Classical spins with Kitaev, Dzyaloshinskii–Moriya and pseudo-dipolar terms on the honeycomb lattice, with J₁, K₁, D₁ and P₂

The infinite honeycomb lattice consists of the integer points (x, y) with x − y not divisible by 3, with metric R² = x² + xy + y². Each site has a classical unit vector S in three dimensions, and each pair of class 1 has the energy J₁ S·S′ + K₁ S_γS′_γ + D₁ n·(S×S′) and each pair of class 2 has the energy P₂(n·S)(n·S′). For the separation (x, y) from S to S′, n is the shortest integer vector along (x + y, −x, −y), and γ is the axis on which n vanishes.

class | R² | example | pairs per site
1 | 1 | (1,0) to (0,1) | 3/2
2 | 3 | (2,0) to (0,1) | 3

Bound the ground-state energy per site, E₀, for (J₁, K₁, D₁, P₂) = (6, −3, −5, 2), (−6, 3, 5, 1), (6, 5, 4, 2) and (5, 2, 4, −1).

Decimal bounds, including those on singular values, are rounded outwards (lower ones down, upper ones up). Gaps come from the printed bounds.

The Luttinger–Tisza method relaxes |S| = 1 on every site to ⟨|S|²⟩ = 1 on average. The energy is then a quadratic form in Fourier modes, so E₀ ≥ min λ(k), where λ is the lowest eigenvalue of Λ = ½ Σ M e^(ik·r), summed over the separations r from one sublattice to another, with M the matrix of a bond S·MS′. Here k·r = ux + vy, and the sublattices are those of (0,1) and (1,0). The nonzero upper entries are
Λ(1x,1x) = Λ(2x,2x) = P₂(cos(2u−v) + 4cos(u+v) + cos(u−2v))
Λ(1x,1y) = Λ(2x,2y) = −P₂(2cos(2u−v) + 2cos(u+v) − cos(u−2v))
Λ(1x,1z) = Λ(2x,2z) = P₂(cos(2u−v) − 2cos(u+v) − 2cos(u−2v))
Λ(1x,2x) = (1/2)J₁(e^(i(u−v)) + e^(iv) + e^(−iu)) + (1/2)K₁ e^(i(u−v))
Λ(1x,2y) = (1/2)D₁(e^(i(u−v)) − e^(iv))
Λ(1x,2z) = (1/2)D₁(e^(i(u−v)) − e^(−iu))
Λ(1y,1y) = Λ(2y,2y) = P₂(4cos(2u−v) + cos(u+v) + cos(u−2v))
Λ(1y,1z) = Λ(2y,2z) = −P₂(2cos(2u−v) − cos(u+v) + 2cos(u−2v))
Λ(1y,2x) = −(1/2)D₁(e^(i(u−v)) − e^(iv))
Λ(1y,2y) = (1/2)J₁(e^(i(u−v)) + e^(iv) + e^(−iu)) + (1/2)K₁ e^(iv)
Λ(1y,2z) = (1/2)D₁(e^(iv) − e^(−iu))
Λ(1z,1z) = Λ(2z,2z) = P₂(cos(2u−v) + cos(u+v) + 4cos(u−2v))
Λ(1z,2x) = −(1/2)D₁(e^(i(u−v)) − e^(−iu))
Λ(1z,2y) = −(1/2)D₁(e^(iv) − e^(−iu))
Λ(1z,2z) = (1/2)J₁(e^(i(u−v)) + e^(iv) + e^(−iu)) + (1/2)K₁ e^(−iu)

Symmetric points of the zone, with some exact eigenvalues, are:
k₁ = (0°, 0°): (−3J₁ − K₁)/2, (3J₁ + K₁)/2, (18P₂ − 3J₁ − K₁)/2 (×2), (3J₁ + K₁ + 18P₂)/2 (×2)
k₂ = (120°, 0°): (−K₁ − 9P₂)/2, (K₁ − 9P₂)/2, and four more
k₃ = (120°, 60°): (−J₁ − K₁ − 18P₂)/2, (J₁ + K₁ − 18P₂)/2, and four more

For (6, −3, −5, 2), the largest singular value of M is at most 9.882 in class 1 and 12 in class 2, so term by term E₀ ≥ −(3/2)·9.882 − 3·12 ≥ −50.83.
In floating point, λ = −15/2, −14.5623, −39/2 at the symmetric points. The least found is −39/2, at k₃. A grid of N steps along each reciprocal period misses at most B(2π/N)²/8, where B sums bounds on Λ's second derivatives in those phases. With B = 500/9, the grids N = 8, 64, 8192 (refined only where needed, in interval arithmetic) each have the least λ = −39/2, and so prove E₀ ≥ −23.8, −19.567, −19.5001, in 0.2 s.
Collinear spins with periods (1,1), (3,−3), pointing along [0,1,−1] at (1,0), (0,1); [0,−1,1] at (2,0), (0,2), have energies per site, coupling by coupling, of (−3, 3/2, 0, −18) and E = −39/2. So −19.5001 ≤ E₀ ≤ −39/2. Relative to the size of the upper bound, the gaps were 161% (terms) and 0.00051% (Luttinger–Tisza, all from the grid and rounding).

For (−6, 3, 5, 1), the largest singular value of M is at most 9.882 in class 1 and 6 in class 2, so term by term E₀ ≥ −(3/2)·9.882 − 3·6 ≥ −32.83.
Here λ = −15/2, −11.5270, −21/2 at the symmetric points. The least found is −11.5270, at k₂. With B = 284/9, the grids N = 8, 64, 8192 have the least λ = −11.3835, −11.5242, −11.52699, and so prove E₀ ≥ −13.9, −11.563, −11.5270, in 0.1 s. The eigenvector at (120°, 0°) would need |S|² = (1.24, 0.76) on the sublattices.
Noncoplanar spins, optimized in the 12-site cell with periods (3,−3), (3,3) (directions not listed), have energies (−0.52379, −1.14877, −6.38407, −2.94823) and E ≤ −11.0048. So −11.5270 ≤ E₀ ≤ −11.0048. The gaps were 198% (terms) and 4.7% (Luttinger–Tisza).

For (6, 5, 4, 2), the largest singular value of M is at most 12.711 in class 1 and 12 in class 2, so term by term E₀ ≥ −(3/2)·12.711 − 3·12 ≥ −55.07.
Here λ = −23/2, −14.1177, −47/2 at the symmetric points. The least found is −47/2, at k₃. With B = 167/3, the grids N = 8, 64, 8192 each have the least λ = −47/2, and so prove E₀ ≥ −27.8, −23.568, −23.5001, in 0.1 s.
Collinear spins with periods (1,1), (3,−3), pointing along [0,−1,1] at (1,0), (0,1); [0,1,−1] at (2,0), (0,2), have energies (−3, −5/2, 0, −18) and E = −47/2. So −23.5001 ≤ E₀ ≤ −47/2. The gaps were 134% (terms) and 0.00043% (Luttinger–Tisza, all from the grid and rounding).

For (5, 2, 4, −1), the largest singular value of M is at most 9.2463 in class 1 and 6 in class 2, so term by term E₀ ≥ −(3/2)·9.2463 − 3·6 ≥ −31.87.
Here λ = −35/2, −5.1027, −8.7950 at the symmetric points. The least found is −35/2, at k₁. With B = 92/3, the grids N = 8, 64, 8192 each have the least λ = −35/2, and so prove E₀ ≥ −19.9, −17.537, −17.5001.
Collinear spins with periods (1,1), (−1,2), pointing along [1,−1,0] at (1,0); [−1,1,0] at (0,1), have energies (−15/2, −1, 0, −9) and E = −35/2. So −17.5001 ≤ E₀ ≤ −35/2. The gaps were 82% (terms) and 0.00057% (Luttinger–Tisza, all from the grid and rounding).